Sums of squares for a spin-½ chain with XXZ, ZXX, ZXZ and ZZ terms

Each site n ∈ ℤ has a spin ½, with Pauli matrices Xₙ, Yₙ, Zₙ, and

H = Σₙ [−XₙXₙ₊₁Zₙ₊₂ − ZₙXₙ₊₁Xₙ₊₂ − 2 ZₙXₙ₊₁Zₙ₊₂ + ZₙZₙ₊₁].

Bound the ground-state energy per site, e, by writing H as a constant plus squares.

Bounds are rounded outwards (lower ones down, upper ones up). Gaps come from the printed numbers.

Term by term, e ≥ −5. Anticommuting terms do better, with a term shared among its translates where that helps: (−0.5X₁X₂Z₃ − 2Z₁X₂Z₃ + Z₂Z₃ − 0.5X₃X₄Z₅)² = 5.5 and (−(1/3)Z₁X₂X₃ − (1/3)Z₂X₃X₄ − (1/3)Z₃X₄X₅)² = 1/3, so e ≥ −√5.5 − √(1/3) ≥ −2.923.

A square A†A has a nonnegative mean, and a Pauli string's lies in [−1, 1]. Write ≃ for equality once summed over translates.
A = 5 + 2Z₂Z₃ − 2X₁X₂Z₃ − 4Z₁X₂Z₃ − 2X₃X₄Z₅ has A†A = 53 + 20Z₂Z₃ − 20X₁X₂Z₃ − 40Z₁X₂Z₃ − 20X₃X₄Z₅ ≃ 53 + 20Z₁Z₂ − 40X₁X₂Z₃ − 40Z₁X₂Z₃.
B = 5 + 2Z₃Z₄ − 2Z₁X₂X₃ − 2Z₃X₄X₅ − 4Z₃X₄Z₅ has B†B = 53 + 20Z₃Z₄ − 20Z₁X₂X₃ − 20Z₃X₄X₅ − 40Z₃X₄Z₅ ≃ 53 + 20Z₁Z₂ − 40Z₁X₂X₃ − 40Z₁X₂Z₃.
The summand of H is then ≃ 0.025 A†A + 0.025 B†B − 2.65, so e ≥ −2.65.

Matrix-product states of bond dimension χ give e ≤ −2.411 (χ = 2), −2.420 (χ = 4) and −2.4230 (χ = 8 to 32). From its unrounded means, the best has ⟨A†A⟩ = 4.5 and ⟨B†B⟩ = 4.5. With their weights these contribute 0.113 + 0.113 = 0.226, which up to rounding is its excess over −2.65. The best product state found has −1.6173, which puts the correlation energy at about 0.8057. Gaps to −2.4230 below are fractions of that.

A semidefinite program finds the best squares built from all strings, of limited length, in a window of sites, with leftover terms of H bounded by their size:

most factors | most sites spanned | window | strings | e ≥ | gap | time
1 | 1 | 4 | 13 | −5 | 320% | 0.01 s
1 | 1 | 12 | 37 | −5 | 320% | 0.03 s
2 | 2 | 4 | 40 | −2.526 | 13% | 0.03 s
2 | 2 | 10 | 112 | −2.512 | 11% | 0.4 s
2 | 3 | 6 | 100 | −2.443 | 2.5% | 0.2 s
3 | 3 | 4 | 112 | −2.480 | 7.1% | 0.2 s
3 | 3 | 6 | 208 | −2.4316 | 1.1% | 3 s
2 | 3 | 10 | 184 | −2.437 | 1.7% | 2 s

So −2.4316 ≤ e ≤ −2.4230. The lower bound comes from the row (3, 3, 6), by a separate certificate that is not printed. The row (2, 3, 6) falls from −2.443 to −2.452 when the squares may not use Xₙ anywhere, −2.450 without Zₙ, −2.449 without ZₙYₙ₊₁, −2.449 without YₙZₙ₊₁, −2.449 without XₙZₙ₊₁, −2.449 without ZₙXₙ₊₁, −2.447 without ZₙZₙ₊₁ and −2.447 without ZₙZₙ₊₂. Other strings, which it uses no more than these, were not tested.

uncertified mean | best row's optimum | trial state
XₙXₙ₊₁Zₙ₊₂ | 0.280 | 0.268
ZₙXₙ₊₁Xₙ₊₂ | 0.280 | 0.268
ZₙXₙ₊₁Zₙ₊₂ | 0.811 | 0.822
ZₙZₙ₊₁ | −0.251 | −0.244